Two-electron density-matrix bounds for triplet Be₂, (4e, 8o)

The bond length is set to 2.05 Å. H is the Coulomb Hamiltonian of 4 electrons in the 8 natural orbitals of a ³B₁u CASSCF/def2-SVP solution, with 2 inner orbitals (1 ag, 1 b₁u) kept full. This finite model is defined by its integrals in double precision, and its lower bounds say nothing about the continuum.

Orbitals (D2h labels; main atomic weights):
1 (ag): σ; Be 2s 83%, Be 2p 16%
2 (ag): σ; Be 2p 83%, Be 2s 16%
3 (b₁u): σ*; Be 2s 84%, Be 2p 16%
4 (b₂u), 5 (b₃u): π; Be 2p 98%
6 (b₂g), 7 (b₃g): π*; Be 2p 100%
8 (b₁u): σ*; Be 2p 83%, Be 2s 16%

The determinant Φ with occupations |21100000⟩ and unpaired spins up lies at −29.1104 hartree. E is H's lowest triplet eigenvalue, in millihartree (mEh) from there, and −E will be called the correlation energy. How closely does each positivity condition bound E, and what does it forbid?

Energy bounds are rounded outwards (lower ones down, upper ones up). The gaps and percentages that follow come from the printed numbers, and are rounded down where marked ≥.

⟨H⟩ is linear in the one- and two-electron density matrices (the moments), so its minimum under conditions that every state obeys is a lower bound, here certified in interval arithmetic. The minimizing moments are called the optimum. With annihilators a, occupations n = a†a and their total N, ⟨B†B⟩ ≥ 0 for any linear combination B of monomials aa (D), a†a† (Q) or a†a (G). For aaa (T1) or a†aa (T2), the three-electron terms cancel in ⟨B†B + BB†⟩ ≥ 0. With S_z = S = 1, the sum rules are ⟨X(N↑ − 3)⟩ = ⟨X(N↓ − 1)⟩ = ⟨XS₊⟩ = 0 for X = 1 or a†a. They fix 3 ↑↑, 3 ↑↓ and 0 ↓↓ electron pairs, and 10, 35 and 21 hole pairs. The 480 distinct moments fill blocks of these sizes.
operators | Ag | B₁g | B₂g | B₃g | Au | B₁u | B₂u | B₃u
D, Q, ΔS_z = 0 | 12 | 4 | 8 | 8 | 4 | 12 | 8 | 8
D, Q, ΔS_z = ±1 | 2 | 2 | 4 | 4 | 2 | 6 | 4 | 4
G, ΔS_z = 0 | 24 | 8 | 16 | 16 | 8 | 24 | 16 | 16
G, ΔS_z = ±1 | 12 | 4 | 8 | 8 | 4 | 12 | 8 | 8
T1, ΔS_z = ±1/2 | 32 | 24 | 28 | 28 | 24 | 32 | 28 | 28
T1, ΔS_z = ±3/2 | 6 | 8 | 7 | 7 | 8 | 6 | 7 | 7
T2, ΔS_z = ±1/2 | 112 | 72 | 92 | 92 | 72 | 112 | 92 | 92
T2, ΔS_z = ±3/2 | 32 | 24 | 28 | 28 | 24 | 32 | 28 | 28

H couples Φ by V = 57 mEh to a function with occupations |01120000⟩ that lies Δ = 454 above it, so those two alone reach about Δ/2 − √(V² + Δ²/4) = −7.0. Full CI (48 ³B₁u functions) gives a state Ψ with the leading weights |21100000⟩ 0.947, |01120000⟩ 0.012, |01102000⟩ 0.012, |11001100⟩ 0.0085, |11010010⟩ 0.0085, |01100002⟩ 0.0026 and occupations 1.919, 0.992, 0.985, 0.034, 0.034, 0.012, 0.012, 0.012. Ψ proves E ≤ −29.4808 and is numerically exact, so a lower bound's gap to that is its own slack. Among cheaper upper bounds, CISD (24 functions) gives −29.01 and CISDT (42 functions) gives −29.4746, with excitations counted by orbital occupations.

In the ladder, Pauli caps each spin orbital at one electron. An eigenvalue is the least value of a condition's mean square over B with coefficients of norm 1, and the last column has those below −10⁻⁵ of the next two conditions, at each optimum.
conditions | E ≥ | gap | gap over −E | seconds | eigenvalues
D | −281 | 251.5192 | 853% | 0.2 | Q −0.76, G −1.6
D+Pauli | −223.3 | 193.8192 | 657% | 0.3 | Q −0.28, G −0.91
DQ | −152.9 | 123.4192 | 419% | 0.4 | G −0.42, T1 −0.25
DG | −32.06 | 2.5792 | 8.7% | 0.6 | T1 −0.0069
DQG | −32.06 | 2.5792 | 8.7% | 0.8 | T1 −0.0069, T2 −0.015
DQG+T1 | −31.302 | 1.8212 | 6.2% | 1.5 | T2 −0.0056
DQG+T2 | −29.4911 | 0.0103 | 0.035% | 6.8 | –
DQG+T1+T2 | −29.4911 | 0.0103 | 0.035% | 8.4 | –

The D+Pauli optimum violates Q, for example on orbitals 3 [σ*] and 5 [π]. For B = a†₃↑a†₅↑, B†B = (1−n₃↑)(1−n₅↑) = 1 − n₃↑ − n₅↑ + n₃↑n₅↑ has the mean 0.015 in Ψ, but −0.213 in that optimum. In all, Q closes 36% of the D+Pauli gap. Imposing this inequality alone gives E ≥ −220.8, or 3.6% of the gain from Q. All of Q on these 2 orbitals gives E ≥ −219.6, or 5.3% of that gain.

The DQ optimum violates G, for example on orbitals 1 [σ] and 3 [σ*]. For B = a†₁↑a₃↑, B†B = (1−n₁↑)n₃↑ = n₃↑ − n₁↑n₃↑ has the mean 0.028 in Ψ, but −0.198 in that optimum. In all, G closes 98% of the DQ gap. Imposing this inequality alone gives E ≥ −150.0, or 2.4% of the gain from G. All of G on these 2 orbitals gives E ≥ −148.0, or 4.1% of that gain.

Q adds next to nothing to DG.

The DQG optimum violates T1, for example on orbitals 1, 2 [σ], 3 [σ*] and 7 [π*]. Take B₁ = a₇↑a₃↑a₂↑ and B₂ = a₇↑a₃↑a₁↑ (braces are anticommutators).
rounded mean of | Ψ | DQG
{B₁†, B₁} = n₂↑n₃↑n₇↑ + (1−n₂↑)(1−n₃↑)(1−n₇↑) = 1 − n₂↑ − n₃↑ − n₇↑ + n₂↑n₃↑ + n₂↑n₇↑ + n₃↑n₇↑ | 0.0005 | 0.0013
{B₂†, B₂} = n₁↑n₃↑n₇↑ + (1−n₁↑)(1−n₃↑)(1−n₇↑) | 0.0018 | 0.0011
{B₁†, B₂} = [n₃↑n₇↑ − (1−n₃↑)(1−n₇↑)]a†₂↑a₁↑ = −(1 − n₃↑ − n₇↑)a†₂↑a₁↑ | −0.0009 | −0.0038
In the last column the cross term's size exceeds the Cauchy–Schwarz limit √(0.0013×0.0011) = 0.0012. For B = B₁ + B₂, ⟨B†B + BB†⟩ = 0.0013 + 0.0011 − 2×0.0038 = −0.0052, against 0.0005 in Ψ. In all, T1 closes 29% of the DQG gap. Imposing this 2×2 block alone gives E ≥ −32.04, or 2.6% of the gain from T1. All of T1 on these 4 orbitals gives E ≥ −32.04, or 2.6% of that gain.

The DQG optimum violates T2, for example on orbitals 5 [π] and 6, 7 [π*]. For B = a†₆↑a₇↑a₅↓, {B†, B} = n₅↓(1−n₆↑)n₇↑ + (1−n₅↓)n₆↑(1−n₇↑) = n₆↑ − n₅↓n₆↑ + n₅↓n₇↑ − n₆↑n₇↑ has the mean 0.0022 in Ψ, but −0.0020 in that optimum. In all, T2 closes 99.6% of the DQG gap. Imposing this inequality alone gives E ≥ −32.04, or 0.8% of the gain from T2. All of T2 on these 3 orbitals gives E ≥ −32.03, or 1.2% of that gain.

The DQG+T1 optimum violates T2, for example on orbitals 5 [π] and 6 [π*]. For B = a†₅↓a₆↑a₅↑, {B†, B} = n₅↑(1−n₅↓)n₆↑ + (1−n₅↑)n₅↓(1−n₆↑) = n₅↓ − n₅↑n₅↓ + n₅↑n₆↑ − n₅↓n₆↑ has the mean 0.001 in Ψ, but −0.003 in that optimum. In all, T2 closes 99.4% of the DQG+T1 gap. Imposing this inequality alone gives E ≥ −31.273, or 1.6% of the gain from T2. All of T2 on these 2 orbitals gives E ≥ −31.273, or 1.6% of that gain.

The optima's moments, here and above, are uncertified. In this selection, n with no arrow counts both spins, and S is an orbital's spin.
rounded mean of | Ψ | DQG+T1+T2 | DQG+T1 | DQG | DQ
n₁ | 1.919 | 1.918 | 1.900 | 1.901 | 1.446
n₂ | 0.992 | 0.992 | 0.941 | 0.949 | 0.527
n₃ | 0.985 | 0.985 | 0.979 | 0.979 | 0.920
n₄, n₅ | 0.034 | 0.035 | 0.066 | 0.061 | 0.362
n₆, n₇ | 0.012 | 0.012 | 0.017 | 0.018 | 0.160
n₈ | 0.012 | 0.012 | 0.013 | 0.012 | 0.062
a†₄↑a†₄↓a₁↓a₁↑ | −0.105 | −0.105 | −0.110 | −0.113 | −0.240
a†₈↑a†₈↓a₁↓a₁↑ | −0.049 | −0.049 | −0.051 | −0.049 | −0.047
a†₆↑a†₆↓a₁↓a₁↑ | −0.017 | −0.017 | −0.020 | −0.023 | 0.067
S₂·S₃ | 0.243 | 0.243 | 0.230 | 0.233 | 0.055
S₄·S₇ | −0.006 | −0.006 | −0.006 | −0.006 | 0.045

So −29.4911 ≤ E ≤ −29.4808. CISD provably holds at least 29.01/32.06 ≥ 90.4% of the correlation energy by DQG, and 29.01/29.4911 ≥ 98.3% by DQG+T1+T2.